Borromean windows of ABCD and its parts, in two-Yukawa wells

Particles move in the three-dimensional continuum at zero total momentum, with H = Σkᵢpᵢ² + gΣxᵢⱼ v(rᵢⱼ), p = −i∇ and v(r) = 2 exp(−3r)/r − exp(−r)/r. Here k = ħ²/2m is 1/10 for A, 1 for B, 1 for C and 1/2 for D, and x is 1 for AB, 0.85 for AC, 0.38 for AD, 1.8 for BC, 0.68 for BD and 1.4 for CD. For ABC, ABD, ACD, BCD and ABCD, numbered as written, bound the critical g above which H has negative spectrum. Which can be bound while none of their parts is?

Bounds are rounded outwards (lower ones down, upper ones up), which can only narrow a proved window. The table's ratios come from the printed bounds, and are also rounded outwards.

Counting nodes at zero energy shows that p² + gv first binds at g₀ ∈ [2.9453, 2.9454]. So a pair binds at g₀(kᵢ + kⱼ)/x, which is in [3.239, 3.240] for AB, [3.811, 3.812] for AC, [4.650, 4.651] for AD, [3.272, 3.273] for BC, [6.496, 6.498] for BD and [3.155, 3.156] for CD.
If the kinetic energy T is at least Σaᵢⱼpᵢⱼ², with each pᵢⱼ conjugate to rᵢⱼ, then H ≥ 0 for g ≤ g₀ min(a/x). The naive shares (kᵢ + kⱼ)/(number of bodies − 1) drop each pair's overall motion, and Hall and Post's (kᵢ + kⱼ)(mᵢ + mⱼ)/Σm do not. Better still, take a simplex with squared edges Dᵢⱼ, put (Dⱼₗ − Dᵢₗ)/2Dᵢⱼ of each spectator's pₗ into pᵢⱼ, match T whenever pᵢ = −pⱼ and the rest vanish, and tune D until a is nearly proportional to x. Shares and their equations are exact rationals, used unrounded, and decimals of a/x are rounded down. In the other direction, a trial state has negative energy above g = ⟨T⟩/⟨−Σxv⟩.

ABC. For AB, AC and BC, the naive a/x = (11/20, 11/17, 5/9) gives 1.619, and Hall and Post's (1.008, 1.186, 5/27) gives only 0.545. Edges D₁₂ = 32, D₁₃ = 35 and D₂₃ = 46 give p₁₂ = (p₁ − p₂)/2 + (11/64)p₃, p₁₃ = (p₁ − p₃)/2 + (1/5)p₂ and p₂₃ = (p₂ − p₃)/2 + (3/92)p₁. Matching needs
a₁₂ + 0.09 a₁₃ + 0.2185 a₂₃ ≈ 1.1
0.1077 a₁₂ + a₁₃ + 0.2837 a₂₃ ≈ 1.1
0.4514 a₁₂ + 0.49 a₁₃ + a₂₃ ≈ 2
so T ≈ 0.7477 p₁₂² + 0.6364 p₁₃² + 1.351 p₂₃². Now a/x ≥ (0.7476, 0.7486, 0.7503), and nothing binds up to 2.201.

ABD. For AB, AD and BD, the naive a/x = (11/20, 15/19, 1.102) gives 1.619, and Hall and Post's (0.9307, 1.457, 0.5090) gives only 1.499. Edges D₁₂ = 17, D₁₃ = 20 and D₂₃ = 30 give p₁₂ = (p₁ − p₂)/2 + (5/17)p₃, p₁₃ = (p₁ − p₃)/2 + (13/40)p₂ and p₂₃ = (p₂ − p₃)/2 + (1/20)p₁. Matching needs
a₁₂ + 0.0306 a₁₃ + 0.2025 a₂₃ ≈ 1.1
0.0424 a₁₂ + a₁₃ + 0.3025 a₂₃ ≈ 0.6
0.6306 a₁₂ + 0.6806 a₁₃ + a₂₃ ≈ 1.5
so T ≈ 0.9574 p₁₂² + 0.3631 p₁₃² + 0.6491 p₂₃². Now a/x ≥ (0.9574, 0.9554, 0.9545), and nothing binds up to 2.811.

ACD. For AC, AD and CD, the naive a/x = (11/17, 15/19, 15/28) gives 1.577, and Hall and Post's (1.095, 1.457, 0.2472) gives only 0.728. Edges D₁₂ = 32, D₁₃ = 27 and D₂₃ = 36 give p₁₂ = (p₁ − p₂)/2 + (9/64)p₃, p₁₃ = (p₁ − p₃)/2 + (2/27)p₂ and p₂₃ = (p₂ − p₃)/2 − (5/72)p₁. Matching needs
a₁₂ + 0.1814 a₁₃ + 0.3243 a₂₃ ≈ 1.1
0.1292 a₁₂ + a₁₃ + 0.1854 a₂₃ ≈ 0.6
0.4104 a₁₂ + 0.3296 a₁₃ + a₂₃ ≈ 1.5
so T ≈ 0.6816 p₁₂² + 0.3044 p₁₃² + 1.120 p₂₃². Now a/x ≥ (0.8019, 0.8009, 0.7999), and nothing binds up to 2.355.

BCD. For BC, BD and CD, the naive a/x = (5/9, 1.102, 15/28) gives 1.577, and Hall and Post's (5/9, 1.654, 0.8035) gives 1.636. Edges D₁₂ = 45, D₁₃ = 47 and D₂₃ = 36 give p₁₂ = (p₁ − p₂)/2 − (11/90)p₃, p₁₃ = (p₁ − p₃)/2 − (9/94)p₂ and p₂₃ = (p₂ − p₃)/2 + (1/36)p₁. Matching needs
a₁₂ + 0.3549 a₁₃ + 0.2230 a₂₃ ≈ 2
0.3872 a₁₂ + a₁₃ + 0.2785 a₂₃ ≈ 1.5
0.1427 a₁₂ + 0.1634 a₁₃ + a₂₃ ≈ 1.5
so T ≈ 1.531 p₁₂² + 0.5767 p₁₃² + 1.187 p₂₃². Now a/x ≥ (0.8503, 0.8480, 0.8480), and nothing binds up to 2.497.

ABCD. For AB, AC, AD, BC, BD and CD, the naive a/x = (11/30, 0.4313, 10/19, 10/27, 25/34, 5/14) gives 1.051, and Hall and Post's (0.8642, 1.016, 1.353, 0.1587, 0.4726, 0.2295) gives only 0.467. Edges D₁₂ = 85, D₁₃ = 81, D₁₄ = 75, D₂₃ = 117, D₂₄ = 121 and D₃₄ = 105 give p₁₂ = (p₁ − p₂)/2 + (18/85)p₃ + (23/85)p₄, p₁₃ = (p₁ − p₃)/2 + (16/81)p₂ + (5/27)p₄, p₁₄ = (p₁ − p₄)/2 + (6/25)p₂ + (4/25)p₃, p₂₃ = (p₂ − p₃)/2 − (2/117)p₁ − (8/117)p₄, p₂₄ = (p₂ − p₄)/2 − (5/121)p₁ − (6/121)p₃ and p₃₄ = (p₃ − p₄)/2 − (1/35)p₁ + (2/105)p₂. Matching needs
a₁₂ + 0.0915 a₁₃ + 0.0676 a₁₄ + 0.2674 a₂₃ + 0.2930 a₂₄ + 0.0023 a₃₄ ≈ 1.1
0.0831 a₁₂ + a₁₃ + 0.1156 a₁₄ + 0.2332 a₂₃ + (6.8×10⁻⁵) a₂₄ + 0.2794 a₃₄ ≈ 1.1
0.0526 a₁₂ + 0.0991 a₁₃ + a₁₄ + 0.0026 a₂₃ + 0.2104 a₂₄ + 0.2222 a₃₄ ≈ 0.6
0.5066 a₁₂ + 0.4865 a₁₃ + 0.0064 a₁₄ + a₂₃ + 0.3020 a₂₄ + 0.2313 a₃₄ ≈ 2
0.5938 a₁₂ + 0.00015 a₁₃ + 0.5476 a₁₄ + 0.3231 a₂₃ + a₂₄ + 0.2694 a₃₄ ≈ 1.5
0.0035 a₁₂ + 0.4695 a₁₃ + 0.4356 a₁₄ + 0.1863 a₂₃ + 0.2029 a₂₄ + a₃₄ ≈ 1.5
so T ≈ 0.6163 p₁₂² + 0.5235 p₁₃² + 0.2341 p₁₄² + 1.107 p₂₃² + 0.4166 p₂₄² + 0.8594 p₃₄². Now a/x ≥ (0.6162, 0.6158, 0.6161, 0.6149, 0.6127, 0.6138), and nothing binds up to 1.804.

Sums of correlated Gaussians (their number and time in brackets) give upper bounds. A cluster also has negative spectrum once any part of it does, which gives the better upper bound 3.240 for ABD (from AB). The last column is the critical g relative to the g at which one of the cluster's pairs first binds, so it is at most 1.
cluster | critical g ≥ | ≤, small basis | ≤, large basis | ratio
ABC | 2.201 | 2.705 (8, 0.1 s) | 2.652 (32, 0.6 s) | [0.679, 0.819]
ABD | 2.811 | 3.379 (8, 0.1 s) | 3.263 (32, 1.0 s) | [0.867, 1.000]
ACD | 2.355 | 2.876 (8, 0.1 s) | 2.821 (32, 0.7 s) | [0.746, 0.895]
BCD | 2.497 | 3.006 (8, 0.08 s) | 2.943 (32, 0.7 s) | [0.791, 0.933]
ABCD | 1.804 | 2.348 (10, 0.2 s) | 2.305 (48, 2.2 s) | [0.571, 0.731]
ABC is bound with no bound part for 2.652 < g ≤ 3.239. For ABD no window below the pair's 3.239 is proved. ACD is bound with no bound part for 2.821 < g ≤ 3.155. BCD is bound with no bound part for 2.943 < g ≤ 3.155. ABCD has negative spectrum before any pair does, but ABC is only excluded up to 2.201, so which of them binds first is undecided.